Entropy of a five-state model with exclusions on the square lattice

Each site of the infinite square lattice is in one of the states a, b, c, d, e. Nearest neighbours may not form the pairs ae, be, cd, dd, de or ee, in either order. All allowed configurations have weight 1. Bound κ = lim Z^(1/N), where Z sums these weights on a rectangle of N sites with free boundaries. The entropy per site is ln κ.

Bounds are rounded outwards (lower ones down, upper ones up), and the gaps between them come from the printed numbers.

Let λₙ and μₙ be the growth factors of Z per row on an open strip and on a cylinder, with rows of n sites. Building Z column by column instead uses a matrix S that is symmetric, because the weights are mirror symmetric. Rayleigh's principle for S, with half of a strip as trial vector, gives κ^(n−m) ≥ λₙ/λₘ for odd m < n, and tr Sⁿ gives κⁿ ≤ μₙ for even n (Calkin–Wilf).

Each growth factor is the top eigenvalue of a transfer matrix T. Rows equivalent under spatial symmetry or exchanging a with b form one class, as do those joined by a slash, which continue alike. Entry (i, j) sums the weights of all rows of class j that can follow one of class i. Rows that are forbidden, or that nothing can follow, are left out.

Strip of 1, on a, c, d, e: T = [2 1 1 0; 2 1 0 1; 2 0 0 0; 0 1 0 0] has the characteristic factor x⁴ − 3x³ − 3x² + 4x + 2, so λ₁ ≈ 3.4842.
Strip of 2, on aa/ab, ac, ad, cc, ce: T = [4 4 4 1 0; 4 4 2 1 1; 4 2 2 0 0; 4 4 0 1 2; 0 2 0 1 1] has the characteristic factor x³ − 12x² + 5x + 64, so λ₂ ≈ 11.019. Closing it changes nothing, so μ₂ = λ₂.
Strip of 3, on aaa/aab/aba, aac/abc, aad/abd, aca/acb, acc, ace, ada/adb, cac, cad, ccc, cce, cec, dad, ece: T = [8 8 8 4 4 0 4 2 4 1 0 0 2 0; 8 8 4 4 4 2 4 2 2 1 1 0 0 0; 8 4 4 4 2 0 4 0 0 0 0 0 0 0; 8 8 8 4 4 0 0 2 4 1 0 1 2 0; 8 8 4 4 4 2 0 2 2 1 1 1 0 0; 0 4 0 0 2 0 0 2 2 1 0 1 0 0; 8 8 8 0 0 0 0 2 4 0 0 0 2 0; 8 8 0 4 4 4 4 2 0 1 2 0 0 1; 8 4 0 4 2 2 4 0 0 0 0 0 0 0; 8 8 0 4 4 4 0 2 0 1 2 1 0 1; 0 4 0 0 2 0 0 2 0 1 1 1 0 0; 0 0 0 4 4 4 0 0 0 1 2 0 0 1; 8 0 0 4 0 0 4 0 0 0 0 0 0 0; 0 0 0 0 0 0 0 2 0 1 0 1 0 0] maps (229, 205, 144, 213, 188, 58, 161, 187, 131, 170, 52, 60, 94, 17) to (8128, 7270, 5100, 7544, 6686, 2062, 5710, 6617, 4640, 6033, 1852, 2127, 3328, 604), so 6617/187 ≤ λ₃ ≤ 1852/52. Numerically, λ₃ ≈ 35.466.
Cylinder of 3, on aaa/aab, aac/abc, aad/abd, acc, ccc, cce: T = [8 12 12 6 1 0; 8 12 8 6 1 1; 8 8 8 2 0 0; 8 12 4 6 1 2; 8 12 0 6 1 3; 0 4 0 4 1 2] maps (40, 37, 27, 34, 31, 10) to (1323, 1225, 900, 1127, 1029, 335), so 1323/40 ≤ μ₃ ≤ 335/10. Numerically, μ₃ ≈ 33.152.
Cylinder of 4, on aaaa/aaab/aabb/abab, aaac/aabc/abac, aaad/aabd/abad, aacc/abcc, acac/acbc, acad/acbd, accc, acec, adad/adbd, cccc, ccce, cece: T = [16 32 32 16 8 16 8 0 8 1 0 0; 16 32 24 16 8 12 8 2 4 1 1 0; 16 24 24 8 4 8 2 0 4 0 0 0; 16 32 16 16 8 8 8 4 0 1 2 0; 16 32 16 16 8 8 8 4 4 1 2 1; 16 24 16 8 4 8 2 2 4 0 0 0; 16 32 8 16 8 4 8 6 0 1 3 1; 0 8 0 8 4 4 6 4 0 1 2 1; 16 16 16 0 4 8 0 0 4 0 0 0; 16 32 0 16 8 0 8 8 0 1 4 2; 0 8 0 8 4 0 6 4 0 1 3 1; 0 0 0 0 4 0 4 4 0 1 2 1] maps (49, 45, 33, 41, 42, 31, 37, 12, 24, 34, 11, 4) to (5290, 4841, 3570, 4392, 4492, 3330, 4043, 1310, 2544, 3694, 1197, 424), so 2544/24 ≤ μ₄ ≤ 4043/37. Numerically, μ₄ ≈ 107.71.

Each eigenvalue lies between a Rayleigh quotient and the largest ratio (Tv)ᵢ/vᵢ of a positive vector (Collatz–Wielandt), and what follows uses those enclosures unrounded, or the exact values. The table takes the best m, and gives the least gap so far in ln κ over the entropy, Δ ≈ 1.17 per site. The time at n = 5 includes finding μ₅.
n | m | κ ≥ | κ ≤ | gap/Δ | time
2 | 1 | 3.1625 | 3.3196 | 4.1% | <0.01 s
3 | 1 | 3.1904 | – | 3.4% | <0.01 s
4 | 3 | 3.2187 | 3.2216 | 0.077% | 0.02 s
5 | 3 | 3.2188 | – | 0.074% | 0.07 s
6 | 5 | 3.21891 | 3.21903 | 0.0032% | 0.5 s
7 | 5 | 3.21891 | – | 0.0032% | 0.5 s
8 | 7 | 3.2189125 | 3.2189191 | 0.00018% | 16 s

Parity matters here: λ₅/λ₄ = 3.2189214 exceeds κ and μ₃^(1/3) = 3.2125 is below κ.

Altogether 1.1690435 ≤ ln κ ≤ 1.1690457. With activities exp(∓0.005) for state c, μ₈ gives κ ≤ 3.2150829 and κ ≤ 3.2227832. By convexity, with κ ≥ 3.2189125, its share ρ of the sites obeys 0.2380 ≤ ρ ≤ 0.2404.